Quantum Max Cut on a graph with 7 vertices and 10 edges

On 7 qubits, hᵢⱼ = (1 − SWAPᵢⱼ)/2 projects on a singlet. Bound the top eigenvalue λ of Σ hᵢⱼ over the 10 edges 1–2, 2–3, 2–5, 3–4, 3–6, 3–7, 4–5, 5–6, 5–7, 6–7.

Bounds are rounded outwards (lower ones down, upper ones up). Percentages come from the printed bounds, and the share of λ that the matching achieves is rounded down.

Any state's score bounds λ from below. A maximum cut, {1,3,5} | {2,4,6,7}, misses 6–7, and scores 9/2 as a product state. Singlets on the matching 2–5, 3–4, 6–7 leave 1/4 on the other edges, and score 3 + 7/4 = 4.75.

From above, a star of d edges has Σh ≤ (d+1)/2, so the positive parts of 2⟨h⟩ − 1 form a fractional matching. Its dual, yᵢ + yⱼ ≥ 1 with y = 1 on {2} and 1/2 on {3…7} (0 elsewhere), gives λ ≤ (10 + 3.5)/2 = 6.75.

Squares of Hermitian operators are nonnegative, and expand by h² = h and {hᵢⱼ, hᵢₖ} = (hᵢⱼ + hᵢₖ − hⱼₖ)/2. Images are under the 4 symmetries generated by (6 7) and (3 5).
  (9 − 7h₁₂ − 3(h₂₃ + h₂₅))² = 81 − 56h₁₂ − 30(h₂₃ + h₂₅) − 10.5(h₁₃ + h₁₅) − 4.5h₃₅, weight 17
  (7 − 2h₂₃ − 4h₃₄ − 3(h₃₆ + h₃₇))² = 49 − 14h₂₃ − 24h₃₄ − 19.5(h₃₆ + h₃₇) − 4h₂₄ − 3(h₂₆ + h₂₇) − 6(h₄₆ + h₄₇) − 4.5h₆₇, weight 32, 2 images
  (3 − 2(h₃₄ + h₄₅))² = 9 − 6(h₃₄ + h₄₅) − 2h₃₅, weight 32
  (3 − 2(h₃₆ + h₃₇ + h₆₇))² = 9 − 6(h₃₆ + h₃₇ + h₆₇), weight 56, 2 images
The weighted sum is ≥ 0, with constant 17×81 + 2×32×49 + 32×9 + 2×56×9 = 5809. Dropping non-edges, each coefficient of −h should reach 960:
  1–2: 17×56 = 952, short by 8
  2–3, 2–5: 17×30 + 32×14 = 958, short by 2 each
  3–4, 4–5: 32×24 + 32×6 = 960
  3–6, 3–7, 5–6, 5–7: 32×19.5 + 56×6 = 960
  6–7: 2×32×4.5 + 2×56×6 = 960
Since h ≤ 1, λ ≤ (5809 + 12)/960 < 6.0636.

Diagonalization certifies 5.76831 ≤ λ ≤ 5.76832. Measured from the lower end, the stars are 17% off and these squares 5.1%. At level k of a hierarchy, a semidefinite program finds the best sum of squares of degree-k polynomials in Paulis or swaps:
  Pauli level 1 (12 moments): λ ≤ 8.5001, 47% off
  swap level 1 (53 moments): λ ≤ 5.8000, 0.55% off
  Pauli level 2 (53 moments): λ ≤ 5.7786, 0.18% off
  swap level 2 (89 moments, 0.3 s): λ ≤ 5.76832, <0.001% off

Uncertified ⟨h⟩ at swap level 1 (in brackets, the top eigenstate), for one edge of each symmetry class: 0.86 (0.87) on 1–2, 0.52 (0.51) on 2–3, 0.70 (0.65) on 3–4, 0.59 (0.65) on 3–6, 0.15 (0.00) on 6–7. The relaxation puts 7.594 on the 21 pairs within {1…7}, where a total spin ≥ 1/2 allows (7 − 1)(7 + 3)/8 = 7.5. That constraint alone gives 5.7794, closing 65% of the gap.

Total spin 7/2 scores 0. For each lower total spin S, the top eigenvalue, and its bound from swap level 1 with ⟨hS²⟩ = S(S+1)⟨h⟩ imposed:
  S = 5/2, irrep [6,1], dimension 7 − 1 = 6: x/2 ≈ 3.066, where x³ − 10x² + 26x − 14 = 0; bound 3.067
  S = 3/2, irrep [5,2], dimension 21 − 7 = 14: x/2 ≈ 5.110, where x³ − 20x² + 116x − 164 = 0; bound 5.112
  S = 1/2, irrep [4,3], dimension 35 − 21 = 14: x/2 ≈ 5.768, where x³ − 26x² + 218x − 590 = 0; bound 5.769
Only S = 1/2 has a bound reaching λ.

By the printed squares alone, the matching achieves 4.75/6.0636 ≥ 78.3% of λ.